One proton and two neutrons in the 0p3/2 shell with a Gaussian force: bounds on the lowest T = 1/2 level

One proton and two neutrons occupy one j = 3/2 orbit, a finite basis of 8 states, as in the simplest model of ⁷Li on a ⁴He core. In MeV,
H = −2 n₀ − 1.25 n₁ − 0.62 n₂ − 1.87 n₃,
where n_J counts the pairs of angular momentum J = 0, …, 3 (isospin 1 for even J, 0 for odd). The pair energies come, scaled and rounded, from an attraction ∝ exp(−r²/μ²) that acts only in even partial waves, with μ = 1 in units of the oscillator length. Bound E, the lowest of the four levels with isospin T = 1/2 and any total spin I.

After allowing for any numerical error, bounds are rounded outwards (lower ones down, upper ones up). Gaps and percentages come from the printed numbers.

⟨H⟩ depends only on the mean n_J ≥ 0, so minimizing it under any conditions that every state obeys bounds E from below. There are 3·2/2 = 3 pairs, so E ≥ 3·(−2) = −6. Written as a sum over pairs, T² fixes Y = n₀ + n₂ at T(T + 1)/2 + 3·3·1/8 = 3/2. These sum rules give −5.805, at n₀ = 3/2 and n₃ = 3/2.

The square of the rank-k multipole operator (k = 1, …, 3) can't be negative. Recoupled into pairs, it is G_k = 3 + 2 Σ R_k(J) n_J ≥ 0, with R_k(J) = −4(−1)^J{3/2 3/2 J; 3/2 3/2 k} (a 6j symbol). The isovector one (k ≥ 1) is G′_k = 9 + 2 (Σ_(J even) − 3 Σ_(J odd)) R_k(J) n_J ≥ 0. The SO(5) quasi-spin Casimir gives n₀ = [(3 − v)(11 − v)/4 + t(t + 1) − 3/4]/4 at seniority v and reduced isospin t. State counting allows (v, t) = (1, 1/2) and (3, 1/2), with n₀ = 5/4 and 0, so n₀ ≤ 5/4.

Of these 7 inequalities the minimum violates one. Each step imposes the violated one that raises the bound most.
1. Imposing n₀ ≤ 5/4 gives E ≥ −5.460, at n₀ = 5/4, n₂ = 1/4 and n₃ = 3/2.
Now all 7 hold. The linear program's multipliers give a certificate, in which no term after the first is negative in this sector. Using Σ n_J = 3,
H = −5.46 + 0.62 n₁ + 1.38 (5/4 − n₀) + 1.25 (Y − 3/2) ≥ −5.46.
Leaving out one group at a time, the linear program falls to −5.805 without seniority, and can spare the G′_k, the even-rank G_k or the odd-rank G_k.

Trial states in this sector bound E from above. The best T = 1/2 vector in 5 determinants (2 ms), with n_J ≈ 1.25, 0.45, 0.25, 1.05, gives E ≤ −5.180. (The state of seniority 1 does as well, to three decimals.) The best vector's excess of 0.280 MeV over −5.460 comes from the certificate's terms (multiplier times value in the unrounded state), led by 0.62·0.450 for n₁ (100%).

For O of the form a†a†a† (T1) or a†a†a (T2), the three-body terms of O†O + OO† ≥ 0 cancel, which leaves 14 matrix conditions on the n_J, of size ≤ 4. Step 1 violates four, above all T2 at rank 3/2 and isospin 1/2. That one implies −8 n₀ + 53 n₁ + 10 n₂ − 2 n₃ ≥ 0, where step 1 has −11, and this cut alone gives −5.342. With all 14, a minimum (uncertified) has n_J ≈ 1.25, 0.22, 0.25, 1.28.
conditions | E ≥ | gap | time
sum rules | −5.805 | 45% | <1 ms
linear program | −5.460 | 20% | <1 ms
+ T1 | −5.337 | 11% | 6 ms
+ T2 | −5.325 | 11% | 10 ms
Gaps to the upper bound are shares of the 1.379 MeV of binding below −3.801, the mean energy of all T = 1/2 states. So −5.325 ≤ E ≤ −5.180 MeV, with the lower bound from the T2 row, whose own certificate isn't printed.

At fixed I, Σ J(J + 1) n_J is fixed too, and each spin gets its own two lower bounds and upper bound.
I | levels | linear program | + T1, T2 | E ≤
1/2 | 1 | −2.81 | −2.81 | −2.80
3/2 | 1 | −5.19 | −5.19 | −5.18
5/2 | 1 | −3.31 | −3.31 | −3.30
7/2 | 1 | −3.74 | −3.74 | −3.73
The lowest T = 1/2 level lies at or below −5.18. Run on all 4 possible spins, the linear program proves that it has I = 3/2, the least bound among the rest being −3.74 at I = 7/2. The least of all the spins' bounds, at I = 3/2, sharpens the result to E ≥ −5.19 MeV.